A sum of squares for a Heisenberg magnet on a wheel with seven spokes

Site i has spin sᵢ and spin vector Sᵢ (ħ = 1). Enclose the lowest eigenvalue E₀ of
  H = S₁·S₂ + S₁·S₇ + 4S₁·S₈ + S₂·S₃ + 4S₂·S₈ + S₃·S₄ + 4S₃·S₈ + S₄·S₅ + 4S₄·S₈ + S₅·S₆ + 4S₅·S₈ + S₆·S₇ + 4S₆·S₈ + 4S₇·S₈, with all spins 1/2

Bounds are rounded outwards (lower ones down, upper ones up). Percentages come from the rounded numbers as printed.

The aim is to write the energy as a constant plus squares A†A, whose means cannot be negative. Write [i j] for 4Sᵢ·Sⱼ. For spins ½, [i j]² = 3 − 2[i j] and [i j][j k] + [j k][i j] = 2[i k]. H is unchanged by the site permutations (1 2 3 4 5 6 7) and (1 2)(3 7)(4 6). Average the ground state over the group that these generate, and write ≃ between operators that then have equal means. Let K = 4H ≃ 7[1 2] + 28[1 8], and take
  A₁ = 7 + [1 8] + [2 8] + [3 8] + [4 8] + [5 8] + [6 8] + [7 8]
    A₁² = 70 + 12[1 8] + 12[2 8] + 12[3 8] + 12[4 8] + 12[5 8] + 12[6 8] + 12[7 8] + 2[1 2] + 2[1 3] + 2[1 4] + 2[1 5] + 2[1 6] + 2[1 7] + 2[2 3] + 2[2 4] + 2[2 5] + 2[2 6] + 2[2 7] + 2[3 4] + 2[3 5] + 2[3 6] + 2[3 7] + 2[4 5] + 2[4 6] + 2[4 7] + 2[5 6] + 2[5 7] + 2[6 7] ≃ 70 + 84[1 8] + 14[1 2] + 14[1 3] + 14[1 4]
  A₂ = 7 + 2[2 3] − 5[3 5] − 3[3 6] − [3 7]
    A₂² = 166 + 20[2 3] − 120[3 5] − 60[3 6] − 16[3 7] − 20[2 5] − 12[2 6] − 4[2 7] + 30[5 6] + 10[5 7] + 6[6 7] ≃ 166 + 56[1 2] − 114[1 3] − 108[1 4]
Let W = 8A₁² + A₂², and compare it with the energy term by term:
operator | coefficient in W | in 24K
[1 2] | 8·14 + 56 = 168 | 168
[1 8] | 8·84 = 672 | 672
[1 3] | 8·14 − 114 = −2 | 0
[1 4] | 8·14 − 108 = 4 | 0
1 | 8·70 + 166 = 726 | 0
So 24K ≃ W − 726 + 2[1 3] − 4[1 4]. As ⟨W⟩ ≥ 0 and each bracket is −3 or 1, 4E₀ ≥ (−726 − 6 − 4)/24 = −92/3 ≥ −30.6667.

For an upper bound, take the state with
  S₁ + S₂ + S₃ + S₄ + S₅ + S₆ + S₇ (spin 7/2) and S₈ coupled to spin 3 up, with scalar product −9/4 and ⟨S₁ᶻ⟩ = ⟨S₂ᶻ⟩ = ⟨S₃ᶻ⟩ = ⟨S₄ᶻ⟩ = ⟨S₅ᶻ⟩ = ⟨S₆ᶻ⟩ = ⟨S₇ᶻ⟩ = 27/56, ⟨S₈ᶻ⟩ = −3/8
In a group of sites at its largest spin p, Sᵢ acts as sᵢ/p times the group's spin, and an inner bond gives sᵢsⱼ. The moments follow from a rule: if spins p and q are coupled to total spin S with Sᶻ = S, the first has the mean z component [S(S+1) + p(p+1) − q(q+1)]/(2S + 2). This gives ⟨H⟩ = 1/4 + 1/4 + 4·(−9/28) + 1/4 + 4·(−9/28) + 1/4 + 4·(−9/28) + 1/4 + 4·(−9/28) + 1/4 + 4·(−9/28) + 1/4 + 4·(−9/28) + 4·(−9/28) = −29/4 = −7.25.

Hence −7.6667 ≤ E₀ ≤ −7.25, a gap of 5.7% of the trial energy's depth below the spectrum's mean (at 0). Numerically (uncertified) E₀ ≈ −7.2500, so the lower bound has all of the slack.